Three proposed lower bounds for 6 electrons (3 up, 3 down) in a 3D trap

In the 3D continuum and in oscillator units, 6 electrons (3 up, 3 down) have H = Σ (pᵢ² + rᵢ²)/2 + Σ 3/rᵢⱼ, with 15 pairs. E is the lowest energy.
Test these claims.
(a) Use 1/r ≥ 3/(2·3.0) − r²/(2·3.0³) and Σ rᵢⱼ² ≤ 6Σ rᵢ², then fill the softened oscillator: E ≥ 13·√(1 − 18/3.0³) + 67.5/3.0.
(b) The oscillator shells give at least 13, and by convexity the classical potential energy is at least 67.5/18^(1/3), so E ≥ 13 + 67.5/18^(1/3).
(c) Add a neutralizing ball of radius 3.0. The field's energy is positive, so Σ 1/rᵢⱼ ≥ 0.9·6²/3.0 − Σ rᵢⱼ²/(2·3.0³), and E ≥ 3/2 + (23/2)·√(1 − 18/3.0³) + 97.2/3.0.

Final and intermediate bounds are rounded outwards (lower ones down, upper ones up), with their coefficients rounded in the safe direction. Gaps come from the printed bounds.

1. A determinant. Fill the unit oscillator's orbitals, labelled by Cartesian quanta: (0,0,0) (1,0,0) (0,0,1) for spin up; (0,0,0) (1,0,0) (0,1,0) for spin down. The pair distribution follows from the form factors ⟨a|e^(ik·r)|b⟩, quoted without e^(−x/2), where x = k²/2. Each mode contributes the Laguerre polynomial Lₙ(y) on the diagonal, and the squared modulus (m!/n!)y^(n−m)[Lₘ^(n−m)(y)]² between m < n quanta, with y half the square of that component of k. The squared form factors between different orbitals average to x/3 for (0,0,0)(1,0,0), (0,0,0)(0,0,1), (0,0,0)(0,1,0); x²/15 for (1,0,0)(0,0,1), (1,0,0)(0,1,0).
Averaged over directions, the square of the diagonal form factors' sum is 36 − 16x + 28x²/15.
Exchange removes the sum of all squared moduli, 3 + 8x²/15 (spin up) and 3 + 8x²/15 (spin down).
Halving the rest, Σ⟨e^(ik·rᵢⱼ)⟩ = (15 − 8x + 0.4x²)e^(−x). By Fourier transformation, xʲe^(−x) adds to ⟨rˢ⟩ the Gaussian's value times (−s/2)(1 − s/2)…(j − 1 − s/2).
In Σ⟨1/rᵢⱼ⟩ the powers of x count as 1, 1/2, 3/4 times √(2/π), which gives (15 − 4 + 0.3)·√(2/π) ≤ 9.0161.
No particle can lose a quantum, so the centre of mass is in its ground state, and the relative motion has the oscillator energy 4 + 15/2 = 23/2, half of it kinetic.

2. The upper bound. Stretching only the relative coordinates by t gives ⟨H⟩ ≤ 3/2 + 23/(4t²) + 23t²/4 + 27.049/t. At t = 1.45, E ≤ 34.98.

3. A bound that holds. 1/r is convex in r², so 1/r ≥ 3/(2d) − r²/(2d³) for any d > 0, which leaves a solvable oscillator. The sum of rᵢⱼ² is the particle number times the sum of squared distances from the centre of mass, so only the relative modes soften, to a frequency Ω. Here Ω² = 1 − 18/d³ and the constant is 67.5/d. Filling shells, the relative modes give at least (23/2)Ω. At and near the optimized d:
d = 2.9: Ω = √(1 − 18/2.9³) ≥ 0.5118 and E ≥ 3/2 + (23/2)·0.5118 + 67.5/2.9 ≥ 30.66
d = 3.7: Ω = √(1 − 18/3.7³) ≥ 0.8028 and E ≥ 3/2 + (23/2)·0.8028 + 67.5/3.7 ≥ 28.97

4. The claims.
(a) comes to 30.00 (rounded down), and is sound. It softens the centre of mass too, which step 3 avoids.
(b) comes to 38.75 (rounded down), and is false: the trial state lies at least 3.77 below it. Both numbers use the whole trap.
(c) comes to 40.53 (rounded down), and is false: the trial state lies at least 5.55 below it. The field's energy includes each electron's own, which has to be made finite by smearing and then subtracted. With balls, that takes off at least 0.9·6^(4/3)/3.0.

Result: 30.66 ≤ E ≤ 34.98. Relative to the trial energy's rise above the free level, 34.98 − 13 = 21.98, the gaps are 19.7% (tangent) and 22.7% (claim (a)).